Extending a lower bound as orbitals are added: 7 electrons in 6 orbitals of the radical [CH]=CN with its C1–C2 bond stretched to 1.70 Å

The radical C₂H₄N (SMILES [CH]=CN, with its heavy atoms numbered from the left), with its C1–C2 bond stretched from 1.30 to 1.70 Å. We keep 7 electrons in 6 localized ROHF/cc-pVDZ orbitals of the doublet, and freeze the other 16. Filled in the mean field: 1 = σ(C1–C2), 2 = sp(N), 3 = π(C1–C2). Half filled: 4 = sp(C1). Empty: 5 = π*(C1–C2), 6 = σ*(C1–C2).

Let a_p and b_p remove an up and a down electron from orbital p, and E_pq = a_p†a_q + b_p†b_q. Then H = Σ h_pq E_pq + ½ Σ (pq|rs) (E_pq E_rs − δ_qr E_ps) is defined by these rounded integrals, with h_pq = h_qp and (pq|rs) = (qp|rs) = (rs|pq). Any others are set to zero. That can drop small repulsion integrals. With that and the rounding, this H is only a model of the active space. Energies are in millihartree.
h11 = −3081, h22 = −2325, h33 = −2403, h44 = −2376, h55 = −2311, h66 = −2401, h12 = 25, h13 = −16, h14 = 26, h15 = −10, h16 = −46, h23 = −68, h24 = −31, h25 = 73, h26 = −33, h34 = 4, h35 = 6, h36 = 27, h45 = −5, h46 = −86, h56 = −10
(11|11) = 633, (11|22) = 256, (11|33) = 448, (11|44) = 431, (11|55) = 450, (11|66) = 596, (22|22) = 659, (22|33) = 236, (22|44) = 188, (22|55) = 313, (22|66) = 265, (33|33) = 411, (33|44) = 396, (33|55) = 406, (33|66) = 448, (44|44) = 580, (44|55) = 365, (44|66) = 450, (55|55) = 455, (55|66) = 467, (66|66) = 612
(13|13) = 53, (14|14) = 40, (15|15) = 24, (16|16) = 147, (25|25) = 45, (34|34) = 21, (35|35) = 129, (36|36) = 25, (45|45) = 19, (46|46) = 35, (56|56) = 34
(11|14) = −22, (11|24) = 11, (11|25) = −47, (11|26) = 16, (11|36) = −13, (11|46) = 34, (22|14) = −23, (22|16) = −43, (22|23) = 10, (22|24) = −18, (22|25) = 108, (22|26) = −17, (22|35) = −63, (22|46) = 21, (33|16) = 22, (33|25) = −42, (33|35) = 26, (44|14) = 50, (44|16) = 95, (44|23) = −23, (44|24) = 14, (44|25) = −40, (44|34) = −11, (44|35) = 107, (44|45) = 15, (44|46) = −15, (44|56) = 13, (55|14) = −13, (55|16) = −28, (55|23) = 12, (55|25) = −34, (55|35) = −35, (55|46) = 21, (66|14) = −22, (66|16) = 11, (66|24) = 11, (66|25) = −49, (66|26) = 15, (66|46) = 20
(13|16) = −13, (13|35) = −17, (13|45) = 15, (13|56) = 35, (14|16) = 32, (14|35) = 29, (15|36) = 22, (16|23) = −24, (16|35) = 104, (16|46) = −31, (16|56) = 10, (23|35) = −31, (34|45) = 16, (35|46) = −30, (45|56) = 10

We have numbered the empty orbitals roughly in order of falling occupation, from a preliminary diagonalization of the whole active space. We begin with orbitals 1 to 5, dropping every term of H that has another, and then bring back orbital 6. H, E₀, the operators and the sums over orbitals always refer to the orbitals kept so far.

E₀ is the lowest energy of this finite-basis H for 7 electrons with total spin 1/2. ⟨H⟩ is linear in the moments γ_pq = ⟨E_pq⟩ and Γ(pq|rs) = ⟨E_pq E_rs⟩ − δ_qr γ_ps, the spin-free one- and two-electron reduced density matrices (RDMs). As H is real, we can take the state to be real, with γ_pq = γ_qp and Γ(pq|rs) = Γ(rs|pq) = Γ(qp|sr). Minimizing ⟨H⟩ over all values of the moments that meet a chosen set of necessary conditions is a semidefinite program, and gives a lower bound (the variational 2-RDM method, or bootstrap).

Our operators are the excitations E_pq, the triplet excitations M_pq = √6 b_p†a_q, the singlet pairs S_pq = b_q a_p + b_p a_q, the triplet pairs T_pq = √6 a_q a_p, the hole pairs S† and T†, and c_p = √2 a_p and c†. The square roots only clear fractions. Averaging a state over all directions of its spin leaves γ and Γ unchanged, so we always do so, for trial states too. Then γ and Γ determine the averages of our operators' products. Normal ordering gives
⟨E_pq†E_rs⟩ = δ_pr γ_qs + Γ(qp|rs)
⟨M_pq†M_rs⟩ = 3δ_pr γ_qs − Γ(qp|rs) − 2Γ(qs|rp)
⟨S_pq†S_rs⟩ = Γ(pr|qs) + Γ(ps|qr)

The N-representability conditions that we impose are:
- Sum rules, two for the number of electrons and one for the total spin: Σ γ_pp = 7, Σ_r Γ(pq|rr) = 6γ_pq and Σ Γ(pq|qp) = −12.
- Box bounds: 0 ≤ γ_pp ≤ 2, 0 ≤ Γ(pp|qq) ≤ 4, and any other γ is within ±1 and Γ within ±2.
- ⟨A†A⟩ ≥ 0 for each single operator A above.
- The square O†O has ⟨O†O⟩ ≥ 0 for every real combination O of the operators in a chosen basis, so that their moment matrix ⟨A†B⟩ is positive semidefinite. It has a block for each type of operator, and the constant 1 counts as type E. Complete blocks give the P (S, T), Q (S†, T†) and G (E, M) conditions.

This H is small enough to diagonalize, so we do that first. To make a trial state, we take the main kets of the exact lowest state, and optimize and round their amplitudes. This trial state, which we don't normalize, gives an upper bound. In its kets, pq creates the singlet pair a_p†b_q† + a_q†b_p†, pp creates a_p†b_p†, and a lone p creates a_p†.
ψ = 100|11 22 33 4⟩ − 29|11 22 55 4⟩ + 14|11 22 45 3⟩ − 8|11 22 44 3⟩ − 3|11 23 55 4⟩ − 3|11 33 55 4⟩ + 3|22 35 44 1⟩ + 2|11 25 33 4⟩ − 2|11 33 45 2⟩ − |11 33 44 2⟩ + |11 35 44 2⟩ − |13 22 55 4⟩
Its energy is U ≈ −10713.910, and its correlation energy, counted from its first ket, is 46. The orbitals hold 2.00, 1.99, 1.81, 1.01 and 0.19 electrons. By the gap we mean U minus the lower bound, and by a gain or loss a rise or fall of the lower bound. We also solve with complete blocks beforehand, and use that bound and E₀ to judge our progress and decide when to stop.

We start with these operators in the basis:
Complete blocks: S, T
The bound is then −12010.

At each step we look for single operators or small groups that would rule out the current minimizer, and shortlist them, mainly by cheap estimates that use ψ. We try each candidate by solving again, and keep the one that raises the bound most per operator. Those that we show or work through are picked afterwards: the winner, and a sample that favours large gains and violations. Choices are made before rounding, and ties or very near ties are broken arbitrarily. Gains, losses and computed bounds follow from the rounded gaps, so a very small gain or loss shows as zero. Moments, matrix entries, weights and other diagnostics are each rounded from unrounded values, so they can disagree in the last digits, or show as zero when small. Numbers are computed in floating point unless they are called proved. Proved bounds are rounded outwards, and the windows between them come from the printed numbers, as do percentages. By the minimizer we mean the optimal moments, taken near their analytic centre if they aren't unique.

In tables, O combines the new operators, and perhaps some already in the basis, so that its square has a negative average at the minimizer.

Steps 1 to 19, showing only what we keep:
step | gap | add | O | ⟨O†O⟩ | in ψ | gain
1 | 1296 | S22†, S25† | S22† + S25† | −5.5 | 0.01 | 179
2 | 1117 | T23†, T25† | T23† − T25† | −5.2 | <0.01 | 133
3 | 984 | T35† | T25† + 0.8 T35† | −3.2 | 0.04 | 78
4 | 906 | S14†, S44† | S14† + S44† | −5.4 | <0.01 | 145
5 | 761 | S11†, S23†, S33† | S11† + 0.8 S33† + 0.4 S23† | −6.3 | 0.17 | 166
6 | 595 | S35† | S35† + 0.9 S33† | −2.5 | 0.14 | 61
7 | 534 | S15† | S15† − 0.8 S33† | −1.6 | 0.19 | 34
8 | 500 | S24† | S22† − 0.9 S24† | −2.5 | <0.01 | 37
9 | 463 | S55† | S33† + 0.7 S55† | −0.78 | 0.60 | 32
10 | 431 | T13†, T15†, T34† | T13† − 0.8 T34† − 0.3 T15† | −4.2 | 0.15 | 109
11 | 322 | S13† | S13† − S15† | −2.0 | <0.01 | 84
12 | 237.9 | T45† | T13† + 0.8 T45† | −3.2 | 1.6 | 50.9
13 | 187.0 | T12† | T12† + T13† | −7.1 | <0.01 | 39.9
14 | 147.1 | S12† | S12† + S13† | −3.4 | <0.01 | 40.7
15 | 106.4 | T14† | T14† + 0.7 T35† | −2.7 | 0.03 | 35.2
16 | 71.2 | S34† | S34† + 0.7 S23† − 0.7 S25† | −1.2 | 0.09 | 22.1
17 | 49.1 | S45† | S13† + 0.7 S34† + 0.6 S45† | −0.64 | 0.20 | 15.0
18 | 34.1 | T24† | T12† + T24† | −1.9 | 0.01 | 15.3
19 | 18.76 | E14, E35, E53 | E14 + 0.8 E35 + 0.4 E53 | −0.23 | 0.053 | 7.87

With 28 operators added, the gap is 10.89. We stop here to keep the program small. We try removing each operator in turn, and drop 13 that add little. We keep these, with a gap of 11.05:
Complete blocks: S†, T†
Block E: E14, E35, E53
Block S: all but S11, S12 and S13

The sum-of-squares certificate for the conditions that we chose, rounded to rational numbers and verified in exact arithmetic, proves E₀ ≥ −10724.96.

With the trial state, we have proved −10724.96 ≤ E₀ ≤ −10713.90, a window of 11.06, or 24% of ψ's correlation energy. Our earlier diagonalization gave E₀ ≈ −10714.37, so the lower bound is off by 10.59 and the upper by 0.47.

Now bring back orbital 6, σ*(C1–C2). That can lower E₀, so the last lower bound need not hold.

As before, we first diagonalize H, solve with complete blocks, and make a trial state:
ψ = 100|11 22 33 4⟩ − 25|11 22 55 4⟩ + 13|11 22 45 3⟩ − 9|22 33 66 4⟩ − 7|11 22 44 3⟩ + 4|13 22 56 4⟩ − 4|16 22 35 4⟩ + 4|22 55 66 4⟩ + 3|11 22 35 6⟩ − 3|11 23 55 4⟩ + 3|11 26 33 4⟩ − 3|11 33 55 4⟩ + 3|22 35 44 1⟩ − 2|11 22 36 4⟩ − 2|11 22 66 4⟩ + 2|11 25 33 4⟩ − 2|11 33 45 2⟩ − 2|14 22 33 6⟩ + 2|22 33 44 1⟩ + 2|22 33 44 6⟩ − 2|22 33 66 1⟩ − |11 26 55 4⟩ − |13 22 55 4⟩ − |16 22 34 5⟩ − |16 22 55 4⟩ − |22 33 45 1⟩ − |22 33 55 4⟩ − |22 44 55 6⟩ − |22 45 66 3⟩ + |22 55 66 1⟩
Its energy is U ≈ −10749.562, and its correlation energy, counted from its first ket, is 82. The orbitals hold 1.96, 1.99, 1.83, 1.00, 0.17 and 0.04 electrons, each rounded separately.

With the basis that we have, the bound is −15456.

The dual solution is a certificate: it writes ⟨H⟩ as the bound plus nonnegative terms, such as weighted squares. A term's slack is its value in ψ, so the slacks add up to the gap and show where the bound, or ψ, falls short. In a tight certificate, an operator's square can therefore have a large weight only if the operator nearly annihilates ψ. A certificate's split into squares isn't unique, so squares that we quote in different places can come from different splits.

No operator in the basis acts on the new orbital yet. So for as long as box bounds account for over 30% of the gap, we try whole classes of operators that do, and keep the class that gains most per operator if it closes at least a fifth of the gap. The gap is 4706.
Slack in each block or other part of the certificate, leaving out any that rounds to zero: box bounds 4439, single operators 11, E 3, S 73, S† 32, T† 148.
The off-diagonal moments that lower the minimizer's energy most, relative to ψ, are Γ(16|53) = −2 (0.07 in ψ; coefficient 208 in ⟨H⟩, counting every term with this moment), Γ(16|44) = −2 (0.03 in ψ; coefficient 190 in ⟨H⟩) and Γ(16|35) = −2 (−0.20 in ψ; coefficient 208 in ⟨H⟩).
add | gain
E16, E26, E36, E46, E56 | 1338
E16, E26, E36, E46, E56, E61, E62, E63, E64, E65, E66 | 2249
E61, E62, E63, E64, E65 | 892
M16, M26, M36, M46, M56 | 87
M16, M26, M36, M46, M56, M61, M62, M63, M64, M65, M66 | 855
M61, M62, M63, M64, M65 | 0
S16, S26, S36, S46, S56, S66 | 1465
S16†, S26†, S36†, S46†, S56†, S66† | 2147
T16, T26, T36, T46, T56 | 111
T16†, T26†, T36†, T46†, T56† | 174
We keep S16†, S26†, S36†, S46†, S56† and S66†.

The gap is 2559.
Slack by part: box bounds 2122, single operators 7, S 85, S† 179, T† 166.
Terms with most slack, taking at most one from each block: 154(2 + Γ(16|44)) has 313; 164(2 + Γ(16|35)) has 295.
Off the diagonal, the energy is lowered most by Γ(16|53) = −2 (0.07 in ψ; coefficient 208 in ⟨H⟩), Γ(16|44) = −2 (0.03 in ψ; coefficient 190 in ⟨H⟩), Γ(16|35) = −2 (−0.20 in ψ; coefficient 208 in ⟨H⟩) and Γ(35|44) = −1.02 (−0.08 in ψ; coefficient 214 in ⟨H⟩).
add | gain
E16, E26, E36, E46, E56 | 970
E16, E26, E36, E46, E56, E61, E62, E63, E64, E65, E66 | 1253
E61, E62, E63, E64, E65 | 848
M16, M26, M36, M46, M56 | 32
M16, M26, M36, M46, M56, M61, M62, M63, M64, M65, M66 | 174
M61, M62, M63, M64, M65 | 0
S16, S26, S36, S46, S56, S66 | 224
T16, T26, T36, T46, T56 | 192
T16†, T26†, T36†, T46†, T56† | 1967
We keep T16†, T26†, T36†, T46† and T56†.

If a square averages to −v at the minimizer, forcing it up to zero should raise the bound by about kv²/2, where k is its stiffness. A new operator often gains more than that, since it allows other squares too. One extra solve gives the stiffness of every square: 1/k = gᵀ(∇²Φ)⁻¹g, where g is the gradient of that average with respect to the independent moments, and Φ = −μ Σ log det is the interior-point solver's barrier, summed over the blocks and scalar inequalities, at the central path's point with μ = gap/200.

Step 1. The gap is 592. We try 31 candidates, and show 9.
Slack by part: box bounds 1, single operators 3, S 10, S† 234, T† 344.
(a) The minimizer has Γ(16|35) = −1.06 (−0.20 in ψ; coefficient 208 in ⟨H⟩) and Γ(35|46) = 0.66 (0.06 in ψ; coefficient −60 in ⟨H⟩). For A = E16, B = E46, C = E53 and D = E66,
⟨A†A⟩ = γ66 + Γ(16|61) = 0.22
⟨A†B⟩ = Γ(16|64) = 0.27, ⟨B†B⟩ = γ66 + Γ(46|64) = 0
⟨A†C⟩ = Γ(16|35) = −1.06, ⟨B†C⟩ = Γ(35|46) = 0.66, ⟨C†C⟩ = γ33 + Γ(35|53) = 1.06
⟨A†D⟩ = Γ(16|66) = 0.16, ⟨B†D⟩ = Γ(46|66) = −0.41, ⟨C†D⟩ = Γ(35|66) = 0.62, ⟨D†D⟩ = γ66 + Γ(66|66) = 0.22
So O = A − B + C − 0.8D has ⟨O†O⟩ = −4.5, against 1.4 in ψ.
Adding E16, E46 and E66 would give the enlarged matrix the lowest eigenvalue −1.8, whose eigenvector's square has stiffness 210, which suggests a gain of 340. They gain 200, and separately they gain 62, 37 and 32.
(b) The minimizer has Γ(35|64) = 0.75 (−0.01 in ψ; coefficient −60 in ⟨H⟩), γ55 = 0.66, γ66 = 0.22, Γ(35|53) = −0.35 and Γ(46|64) = −0.22. For O = E46 − 0.8 E35,
⟨O†O⟩ = [γ66 + Γ(46|64)] + 0.64[γ55 + Γ(35|53)] − 1.6Γ(35|64) = 0.00 + 0.20 − 1.20 = −1.00, against 0.14 in ψ.
Adding E46 would give eigenvalue −1.0 and stiffness 130, so we expect 65. It gains 37.
Gains from other candidates: E16 → 62; E46 and E66 → 93; E61 → 14; M45, M46 and M65 → 8; S56 → 16; S66 → 31; T36 and T45 → 8.
We keep E16, E46 and E66. The new certificate has E66 in the square of E35 − 0.93 E66 + 0.68 E16 − 0.21 E46 + …, with weight 47, and its cross terms with E66 supply 19 of the coefficient 40 of Γ(46|66) in ⟨H⟩.

Step 2. The gap is 392. We try 31 candidates, and show 11.
Terms with most slack: the square of S11† + 0.83 S66† + 0.48 S55† − 0.45 S14† + … with weight 29 has 78; the square of T14† − 0.63 T46† + 0.35 T15† − 0.3 T13† + … with weight 49 has 72; the square of E16 + 0.82 E35 − 0.81 E46 + 0.7 E53 + … with weight 61 has 21.
(a) The minimizer has Γ(56|66) = 0.43 (0.00 in ψ; coefficient 0 in ⟨H⟩), Γ(35|65) = −0.20 (0.01 in ψ; coefficient 0 in ⟨H⟩), Γ(56|65) = −0.19 (0.00 in ψ; coefficient 34 in ⟨H⟩), γ55 = 0.49, γ66 = 0.22, Γ(35|53) = −0.28, Γ(35|66) = 0.22 and Γ(66|66) = 0.22. For O = E56 − 0.7 E66 + 0.6 E35,
⟨O†O⟩ = [γ66 + Γ(56|65)] + 0.49[γ66 + Γ(66|66)] + 0.36[γ55 + Γ(35|53)] − 1.4Γ(56|66) + 1.2Γ(35|65) − 0.84Γ(35|66) = 0.03 + 0.22 + 0.08 − 0.60 − 0.24 − 0.18 = −0.69, against 0.14 in ψ.
Adding E56 would give eigenvalue −0.51 and stiffness 36, so we expect 5. It gains 3. The new minimizer satisfies this square mainly by moving Γ(56|66) from 0.43 to 0.12.
(b) The minimizer has Γ(56|56) = −1.13 (0.01 in ψ; coefficient 34 in ⟨H⟩) and Γ(55|66) = 0.19. For O = M56 − 0.9 M65,
⟨O†O⟩ = [3γ66 − 2Γ(55|66) − Γ(56|65)] + 0.81[3γ55 − 2Γ(55|66) − Γ(56|65)] + 5.4Γ(56|56) = 0.47 + 1.04 − 6.10 = −4.59, against 0.49 in ψ.
Adding M56 and M65 would give eigenvalue −2.5 and stiffness 3.1, so we expect 10. They gain 6. The new minimizer satisfies this square mainly by moving Γ(56|56) from −1.13 to −0.29.
(c) The minimizer has Γ(16|55) = 0.95 (0.02 in ψ; coefficient −56 in ⟨H⟩), Γ(16|61) = 0 and Γ(55|55) = 0.45. For O = E16 − 0.7 E55,
⟨O†O⟩ = [γ66 + Γ(16|61)] + 0.49[γ55 + Γ(55|55)] − 1.4Γ(16|55) = 0.22 + 0.46 − 1.33 = −0.65, against 0.15 in ψ.
Adding E55 would give eigenvalue −0.84 and stiffness 180, so we expect 64. It gains 88.
Gains from other candidates: E21 → 4; E25 → 3; E44 → 77; E44 and E56 → 99; S13 → 2; S36 → 8; S66 → 31; T15 and T56 → 22.
We keep E55, which counts the electrons in π*(C1–C2).

Step 3. The gap is 304. We try 30 candidates.
Slack by part: single operators 3, E 32, S 5, S† 164, T† 100.
Off the diagonal, the energy is lowered most by Γ(35|44) = −0.81 (−0.08 in ψ; coefficient 214 in ⟨H⟩), Γ(16|44) = −0.45 (0.03 in ψ; coefficient 190 in ⟨H⟩) and Γ(16|16) = −0.61 (−0.18 in ψ; coefficient 147 in ⟨H⟩).
As a check, we then solve for each operator not yet in block E, with these gains: the constant → 8; E11 → 0; E12 → 1; E13 → 2; E15 → 3; E21 → 12; E22 → 2; E23 → 3; E24 → 1; E25 → 4; E26 → 3; E31 → 1; E32 → 2; E33 → 1; E34 → 4; E36 → 2; E41 → 13; E42 → 2; E43 → 5; E44 → 59; E45 → 8; E51 → 2; E52 → 1; E54 → 1; E56 → 17; E61 → 35; E62 → 2; E63 → 1; E64 → 10; E65 → 12.
And for each not yet in block S: S11 → 2; S12 → 0; S13 → 1; S16 → 13; S26 → 7; S36 → 8; S46 → 10; S56 → 17; S66 → 32.
The best of these is also the best of our candidates. We keep E44, which counts the electrons in sp(C1). The new certificate has E44 in the square of E16 + 0.61 E35 + 0.45 E53 + 0.23 E44 + …, with weight 160, and its cross terms with E44 supply 77 of the coefficient 214 of Γ(35|44) in ⟨H⟩.

Step 4. The gap is 244.6. We try 30 candidates, and show 10.
(a) The minimizer has Γ(45|56) = −1.09 (0.00 in ψ; coefficient 20 in ⟨H⟩), Γ(44|55) = 0.31, Γ(45|54) = −0.18, Γ(46|55) = −0.02, Γ(55|66) = 0.14 and Γ(56|65) = −0.14. For O = S56 + 0.9 S45,
⟨O†O⟩ = [Γ(55|66) + Γ(56|65)] + 0.81[Γ(44|55) + Γ(45|54)] + 1.8[Γ(45|56) + Γ(46|55)] = 0.00 + 0.11 − 2.00 = −1.89, against 0.13 in ψ.
Adding S56 would give eigenvalue −1.1 and stiffness 50, so we expect 30. It gains 14.4.
(b) The minimizer has Γ(56|56) = −1.63 (0.01 in ψ; coefficient 34 in ⟨H⟩), γ55 = 0.19 and γ66 = 0.14. For O = M56 − M65,
⟨O†O⟩ = [3γ66 − 2Γ(55|66) − Γ(56|65)] + [3γ55 − 2Γ(55|66) − Γ(56|65)] + 6Γ(56|56) = 0.28 + 0.43 − 9.78 = −9.07, against 0.58 in ψ.
Adding M56 and M65 would give eigenvalue −4.5 and stiffness 4.2, so we expect 43. They gain 21.9.
(c) The minimizer has Γ(55|55) = 0.16 and Γ(66|66) = 0.14. For O = S55 + S66,
⟨O†O⟩ = 2Γ(55|55) + 2Γ(66|66) + 4Γ(56|56) = 0.32 + 0.28 − 6.52 = −5.92, against 0.32 in ψ.
Adding S66 would give eigenvalue −3.0 and stiffness 15, so we expect 68. It gains 43.5.
Gains from other candidates: E26 → 4.4; E36 → 2.9; E43 → 2.1; E45, E56 and E65 → 99.7; E61 → 42.9; E65 → 23.3; M45, M46 and M55 → 29.9.
We keep S66, which takes a singlet pair from σ*(C1–C2). Since S66 takes an electron from the nearly empty σ*(C1–C2), it nearly annihilates ψ, and its square averages to only 0.038 there. The new certificate has S66 in the square of S66 + 0.75 S15 + 0.65 S55 + 0.54 S44 + …, with weight 11, and its cross terms with S66 supply 27 of the coefficient 34 of Γ(56|56) in ⟨H⟩.

Step 5. The gap is 201.1. We try 31 candidates, and show 9.
Slack by part: single operators 5, E 32, S 8, S† 97, T† 59.
Terms with most slack: the square of S11† + 0.49 S66† − 0.48 S45† − 0.44 S56† + … with weight 34 has 39; the square of T14† − 0.77 T46† − 0.53 T45† + 0.32 T16† + … with weight 13 has 34.
(a) The minimizer has Γ(16|16) = −0.58 (−0.18 in ψ; coefficient 147 in ⟨H⟩), Γ(16|35) = −0.47 (−0.20 in ψ; coefficient 208 in ⟨H⟩), γ11 = 1.81, γ33 = 1.81, γ66 = 0.14, Γ(16|53) = 0.09, Γ(16|61) = 0.02 and Γ(35|53) = 0.02. For O = E16 + 0.3 E61 + 0.2 E53,
⟨O†O⟩ = [γ66 + Γ(16|61)] + 0.09[γ11 + Γ(16|61)] + 0.04[γ33 + Γ(35|53)] + 0.6Γ(16|16) + 0.4Γ(16|35) + 0.12Γ(16|53) = 0.160 + 0.165 + 0.073 − 0.348 − 0.188 + 0.011 = −0.127, against 0.11 in ψ.
Adding E61 would give eigenvalue −0.23 and stiffness 860, so we expect 23. It gains 42.0.
(b) The minimizer has Γ(44|56) = −1.20 (0.00 in ψ; coefficient 26 in ⟨H⟩) and Γ(45|56) = −1.00 (0.00 in ψ; coefficient 20 in ⟨H⟩). For A = E65, B = E45, C = E56 and D = E44,
⟨A†A⟩ = γ55 + Γ(56|65) = 0.04
⟨A†B⟩ = Γ(45|56) = −1.00, ⟨B†B⟩ = γ55 + Γ(45|54) = 0.02
⟨A†C⟩ = Γ(56|56) = 0.05, ⟨B†C⟩ = Γ(45|65) = −0.64, ⟨C†C⟩ = γ66 + Γ(56|65) = 0
⟨A†D⟩ = Γ(44|56) = −1.20, ⟨B†D⟩ = γ45 + Γ(44|45) = −0.13, ⟨C†D⟩ = Γ(44|56) = −1.20, ⟨D†D⟩ = γ44 + Γ(44|44) = 1.40
So O = A + 0.9B + 0.8C + 0.7D has ⟨O†O⟩ = −5.1, against 0.78 in ψ.
Adding E45, E56 and E65 would give eigenvalue −2.3 and stiffness 31, so we expect 82. They gain 63.7, and separately they gain 11.8, 28.3 and 17.8.
Gains from other candidates: E26 → 4.2; E45 → 11.8; E56 → 28.3; M45, M46 and M55 → 26.1; M56 and M66 → 6.1; S56 → 33.9; T45, T46 and T56 → 22.6.
We keep E61, which moves an electron from σ(C1–C2) to σ*(C1–C2).

Step 6. The gap is 159.1. We try 31 candidates, and show 8.
Off the diagonal, the energy is lowered most by Γ(22|35) = 0.17 (−0.17 in ψ; coefficient −126 in ⟨H⟩), Γ(44|56) = −1.20 (0.00 in ψ; coefficient 26 in ⟨H⟩), Γ(16|16) = −0.34 (−0.18 in ψ; coefficient 147 in ⟨H⟩) and Γ(35|44) = −0.18 (−0.08 in ψ; coefficient 214 in ⟨H⟩).
add | lowest eigenvector of the enlarged matrix | eigenvalue −v | eigenvector's square in ψ | k | kv²/2 | gain
E26 | 0.7 E26 − 0.4 E46 + 0.4 E66 − 0.3 E35 + … | −0.31 | 0.023 | 92 | 4.4 | 5.6
E56 | 0.7 E56 + 0.4 E44 − 0.3 E66 − 0.3 E55 + … | −1.3 | 0.17 | 42 | 35 | 30.5
E65 | 0.7 E65 − 0.4 E66 + 0.4 E44 − 0.3 E55 + … | −1.2 | 0.27 | 37 | 27 | 23.9
S16 | 0.8 S16 − 0.5 S45 − 0.2 S55 − 0.2 S15 + … | −0.13 | 0.048 | 200 | 1.7 | 4.3
S36 | 0.7 S36 − 0.4 S35 + 0.4 S55 + 0.3 S66 + … | −0.36 | 0.088 | 23 | 1.5 | 4.7
S46 | 0.7 S46 + 0.7 S55 + 0.2 S45 + 0.06 S33 + … | −1.3 | 0.05 | 33 | 28 | 14.7
S56 | 0.7 S56 − 0.5 S66 + 0.4 S45 − 0.3 S55 + … | −1.8 | 0.06 | 26 | 42 | 34.2
T45, T46 | 0.8 T46 + 0.7 T45 | −1.8 | 0.12 | 14 | 23 | 15.4
We keep S56, which takes a singlet pair from π*(C1–C2) and σ*(C1–C2). Since S56 takes an electron from the nearly empty σ*(C1–C2), it nearly annihilates ψ, and its square averages to only 0.028 there. The new certificate has S56 in the square of S56 + 0.37 S15 + 0.35 S45 − 0.21 S66 + …, with weight 29, and its cross terms with S56 supply all of the coefficient 20 of Γ(45|56) in ⟨H⟩.

Step 7. The gap is 124.9. We try 31 candidates, and show 7.
Slack by part: single operators 3, E 21, S 10, S† 51, T† 40.
Terms with most slack: the square of T14† − 0.53 T46† − 0.29 T26† + 0.19 T16† + … with weight 24 has 21; the square of S46† + 0.69 S14† + 0.4 S16† + 0.36 S11† + … with weight 16 has 20.
add | eigenvector | −v | in ψ | k | kv²/2 | gain
1 | 0.5 E35 + 0.4 E44 + 0.4 E16 − 0.5 + … | −0.21 | 0.054 | 930 | 21 | 19.4
E22, E45, E56 | 0.6 E56 + 0.5 E45 + 0.3 E44 + 0.3 E16 + … | −1.5 | 0.12 | 39 | 44 | 60.1
E22, E56 | 0.7 E56 + 0.4 E44 + 0.4 E16 − 0.3 E22 + … | −1.2 | 0.16 | 65 | 47 | 45.1
M45, M46, M56 | 0.7 M45 − 0.6 M56 − 0.4 M46 | −2.5 | 0.13 | 12 | 38 | 14.7
M45, M56 | 0.7 M56 − 0.7 M45 | −2.0 | 0.13 | 12 | 24 | 8.7
S26 | 0.7 S26 + 0.6 S66 − 0.3 S25 − 0.2 S55 + … | −0.60 | 0.086 | 49 | 8.8 | 7.3
S46 | 0.7 S46 + 0.7 S55 − 0.1 S56 + 0.1 S34 + … | −1.3 | 0.05 | 33 | 28 | 11.4
We keep E22 and E56. To see why E44 and E22 go together, note that E44|11 22 33 4⟩ = 0.5 E22|11 22 33 4⟩. So this ket of ψ is annihilated by E44 − 0.5 E22. Its square averages to 0.011 in ψ, against 1.0 for E44 alone.

Step 8. The gap is 79.8. We try 30 candidates, and show 9.
Terms with most slack: the square of S46† + 0.53 S11† + 0.47 S55† + 0.43 S16† + … with weight 11 has 18; the square of E16 + 0.66 E35 − 0.62 E46 + 0.58 E14 + … with weight 103 has 14; the square of T16† − 0.82 T26† − 0.39 T46† − 0.37 T34† + … with weight 11 has 6.
Off the diagonal, the energy is lowered most by Γ(35|44) = −0.21 (−0.08 in ψ; coefficient 214 in ⟨H⟩), Γ(16|16) = −0.32 (−0.18 in ψ; coefficient 147 in ⟨H⟩), Γ(25|66) = 0.18 (0.00 in ψ; coefficient −98 in ⟨H⟩) and Γ(35|46) = 0.33 (0.06 in ψ; coefficient −60 in ⟨H⟩).
add | eigenvector | −v | in ψ | k | kv²/2 | gain
E31 | 0.8 E56 + 0.4 E31 − 0.3 E35 + 0.1 E55 + … | −0.10 | 0.013 | 370 | 1.9 | 3.7
E45 | 0.7 E45 + 0.7 E56 + 0.2 E16 + 0.1 E44 + … | −0.84 | 0.093 | 130 | 46 | 15.0
E64 | 0.8 E35 + 0.3 E16 + 0.3 E53 − 0.2 E64 + … | −0.071 | 0.054 | 870 | 2.2 | 6.8
M45, M56 | 0.7 M56 − 0.7 M45 | −2.3 | 0.13 | 23 | 61 | 12.3
M54, M65 | 0.9 M65 − 0.5 M54 | −1.0 | 1.0 | 20 | 10 | 4.7
S16 | 0.7 S16 − 0.5 S45 + 0.4 S35 + 0.2 S15 + … | −0.12 | 0.044 | 280 | 2.0 | 2.6
S36 | 0.8 S36 − 0.5 S56 + 0.2 S33 + 0.2 S55 + … | −0.25 | 0.077 | 23 | 0.7 | 2.4
S46 | 0.7 S46 + 0.7 S55 + 0.1 S45 + 0.07 S34 + … | −1.5 | 0.05 | 70 | 79 | 14.4
T16, T46 | 0.7 T16 − 0.7 T46 | −0.14 | 0.028 | 160 | 1.6 | 3.5
We keep E45, which moves an electron from π*(C1–C2) to sp(C1).

Steps 9 to 14, showing only what we keep:
step | gap | add | O | ⟨O†O⟩ | in ψ | gain
9 | 64.8 | E64 | E35 − 0.5 E14 − 0.4 E55 − 0.3 E64 + 0.2 E44 + 0.2 E53 | −0.049 | 0.10 | 6.6
10 | 58.2 | E31 | E56 + 0.5 E31 | −0.10 | 0.015 | 5.7
11 | 52.5 | E26 | E26 + 0.8 E56 | −0.26 | 0.031 | 4.8
12 | 47.7 | E36 | E36 + 0.7 E46 + 0.4 E55 | −0.36 | 0.064 | 3.9
13 | 43.8 | S16 | S16 + S55 + 0.3 S33 | −0.30 | 0.046 | 3.2
14 | 40.6 | E41 | E46 + 0.8 E35 + 0.5 E56 + 0.2 E41 + 0.2 E53 + 0.15 E44 | −0.019 | 0.076 | 2.7

With 28 operators added, the gap is 37.9. We stop here to keep the program small. We try removing each operator in turn, and drop S14, S22, S23, S24 and S25, which add little. The gap is then 39.3.

The sum-of-squares certificate for the conditions that we chose, rounded to rational numbers and verified in exact arithmetic, proves E₀ ≥ −10788.9. These are some of its main squares:
weight | operator | slack
246 | E16 + 0.37 E35 + 0.24 E53 + 0.22 E44 + … | 4.8
95 | S13† + 0.23 S56† − 0.16 S16† − 0.14 S15† + … | 2.8
77 | S11† + 0.17 S66† + 0.17 S33† − 0.14 S16† + … | 2.2
57 | E35 + 0.4 E44 + 0.31 E53 − 0.27 E55 + … | 2.3
18 | S55 + 0.39 S66 + 0.36 S33 + 0.36 S16 + … | 1.2
Note that E16|16 22 35 4⟩ = 2 E53|11 22 33 4⟩ and E16|13 22 56 4⟩ = −E53|11 22 33 4⟩. In ψ, |16 22 35 4⟩, |13 22 56 4⟩ and |11 22 33 4⟩ have amplitudes −4, 4 and 100, so they cancel in E16 + 0.12 E53. Its square averages to 0.019 in ψ, against 0.041 for E16 alone.

With the trial state, we have proved −10788.9 ≤ E₀ ≤ −10749.5, a window of 39.4, or 48% of ψ's correlation energy. Our earlier diagonalization gave E₀ ≈ −10751.5, so the lower bound is off by 37.4 and the upper by 2.0.

Here is a summary, with the gaps that complete blocks would leave, alone and with the T1 and T2 conditions (⟨O†O + OO†⟩ ≥ 0 for every cubic O):
orbitals | operators kept | gap | with P, Q and G | with T1 and T2 too
5 | 40 | 11.05 | 3.05 | 0.561
6 | 63 | 39.3 | 11.91 | 3.80